Pairing of 14 active spin-½ atoms in shells of a 2:1 oblate trap: quasi-spin bounds

Above one frozen level, the model keeps four levels at ε = 0, 1, 2, 3 (in model units), with room for Ω = 2, 4, 6, 9 time-reversed pairs. All 14 spin-½ atoms are paired (seniority 0). With p_j pairs in level j, and S₊ = Σ S_j₊ creating a pair in any state,
H = 2 p₂ + 4 p₃ + 6 p₄ − G S₊S₋, G = 0.4.
Bound the lowest energy E in this sector.

Bounds are rounded outwards (lower ones down, upper ones up), and the terms that go into them to the safe side. Gaps come from the printed numbers, unless stated otherwise.

The levels are quasi-spins 1, 2, 3, 9/2, with S_j₊S_j₋ = p_j(Ω_j − p_j + 1). The Fermi sea p = (2, 4, 1, 0) gives E ≤ 12 − 0.4·(2·1 + 4·1 + 1·6) = 7.2. The total quasi-spin is ≤ 21/2, so its Casimir gives S₊S₋ ≤ 7·15 = 105 and E ≥ 12 − 0.4·105 = −30. The state φ that attains 105 fills each level to 1/3, and has energy (1/3)·86 − 42 ≤ −13.33.

Cauchy–Schwarz. With weights w = 0.13, 0.22, 0.29, 0.36 of sum 1, S₊S₋ ≤ Σ S_j₊S_j₋/w_j, so H ≥ Σ f_j(p_j) with convex f_j:
f₁ = −(0.4/0.13) p(3 − p), increments −6.15, 0
f₂ = 2 p − (0.4/0.22) p(5 − p), increments −5.27, −1.64, 2.00, 5.64
f₃ = 4 p − (0.4/0.29) p(7 − p), increments −4.28, −1.52, 1.24, 4.00, 6.76, 9.52
f₄ = 6 p − (0.4/0.36) p(10 − p), increments −4.00, −1.78, 0.44, 2.67, …, 13.78
The 7 smallest increments end at −1.52 (next: 0) and give p = (1, 2, 2, 2), so E ≥ −6.154 − 6.91 − 5.794 − 5.778 ≥ −24.64.

Schur complement. The state φ draws 7 of 21 places without replacement, so its energy variance is (7·14/20)·[436/21 − (86/21)²] ≤ 19.556. Orthogonal to φ the quasi-spin is ≤ 19/2, so S₊S₋ ≤ 6·14 and H ≥ 12 − 0.4·84 = −21.6. With φ's energy rounded down, the lower root of (−13.334 − E)(−21.6 − E) = 19.556 gives E ≥ −23.52.

Two-level pieces. Write H as a sum of three pieces, each with one step of the spectrum and a share of G, so that E is at least the sum of their minima. With q pairs above level k, a piece is tridiagonal in q, for two quasi-spins that Perron–Frobenius makes maximal.
k | piece | quasi-spins | q | lowest ≥
1 | 2 q − 0.096 S₊S₋ | 1, 19/2 | 5 to 7 | 1.654
2 | 2 q − 0.156 S₊S₋ | 3, 15/2 | 1 to 7 | −7.699
3 | 2 q − 0.148 S₊S₋ | 6, 9/2 | 0 to 7 | −11.007
Piece 1 has diagonal (2.608, 3.744, 5.264) and off-diagonal −0.096·(√168, √182). Shifted by −1.654, its pivots are 0.954, 0.467, 0.019 > 0.
Piece 2 has diagonal (−1.276, −1.928, −1.956, −1.36, −0.14, 1.704, 4.172) and off-diagonal −0.156·(√168, √390, 24, √660, √600, √378). Shifted by 7.699, its pivots are 6.42, 5.13, 3.89, 2.74, 1.70, 0.795, 0.31 > 0.
Piece 3 has diagonal (−6.216, −5.548, −4.288, −2.436, 0.008, 3.044, 6.672, 10.892) and off-diagonal −0.148·(√378, √672, √840, √864, √750, √528, √252). Shifted by 11.007, its pivots are 4.79, 3.73, 2.77, 1.94, 1.25, 0.869, 4.37, 21 > 0.
Summing all three, E ≥ −17.06.

Barta. No off-diagonal element of H is positive, so E is at least the least local energy Hψ/ψ of any ψ > 0. With the amplitude Π x_j^p_j on each placement of the 7 pairs, Hψ/ψ = Σ 2ε_j p_j − G[7 + (Σ p_j/x_j)(Σ (Ω_j − p_j) x_j)]. For x = 1, 0.792, 0.599, 0.489, the five lowest of the 74 fillings p and the highest are
(0, 0, 6, 1): 30 − 0.4·(7 + 12.062·9.08) ≥ −16.61
(2, 0, 5, 0): 20 − 0.4·(7 + 10.348·8.168) ≥ −16.61
(2, 4, 1, 0): 12 − 0.4·(7 + 8.72·7.396) ≥ −16.60
(0, 0, 0, 7): 42 − 0.4·(7 + 14.315·9.74) ≥ −16.58
(1, 0, 6, 0): 24 − 0.4·(7 + 11.017·8.569) ≥ −16.57
(0, 4, 0, 3): 26 − 0.4·(7 + 11.186·8.528) ≥ −14.96
So E ≥ −16.61.

The projected BCS state (S₁₊ + 0.77 S₂₊ + 0.6 S₃₊ + 0.48 S₄₊)⁷|0⟩/7! has a squared norm of about 164, the t⁷ coefficient of (1 + t)² (1 + 0.5929 t)⁴ (1 + 0.36 t)⁶ (1 + 0.2304 t)⁹. It has ⟨p⟩ ≈ 1.17, 1.80, 1.95, 2.08 and, from unrounded values, Σ 2ε_j⟨p_j⟩ ≤ 23.88546 and ⟨S₊S₋⟩ ≥ 99.08371, so E ≤ 23.88546 − 0.4·99.08371 ≤ −15.7480. Barta's least and greatest local energies Hψ/ψ for a converged ψ > 0 (74 components, 10 ms) give −15.7507 ≤ E ≤ −15.7506, with ⟨p⟩ ≈ 1.18, 1.81, 1.95, 2.06. That upper bound is a gain of 22.9506 on the sea, of which this projected state misses 0.011%.

The column G = 0.4 gives the gap from each lower bound above to −15.7506, as a share of that gain. The other two use their own gains, and retuned, unrounded bounds.
method | G = 0.1 | G = 0.4 | G = 1.6 | time
Casimir | 662% | 62% | 12% | <1 ms
Cauchy–Schwarz | 195% | 39% | 24% | 60 ms
Schur | 591% | 34% | 0.37% | <1 ms
two-level pieces | 119% | 5.7% | 0.25% | 20 ms
Barta | 91% | 3.7% | 0.16% | 40 ms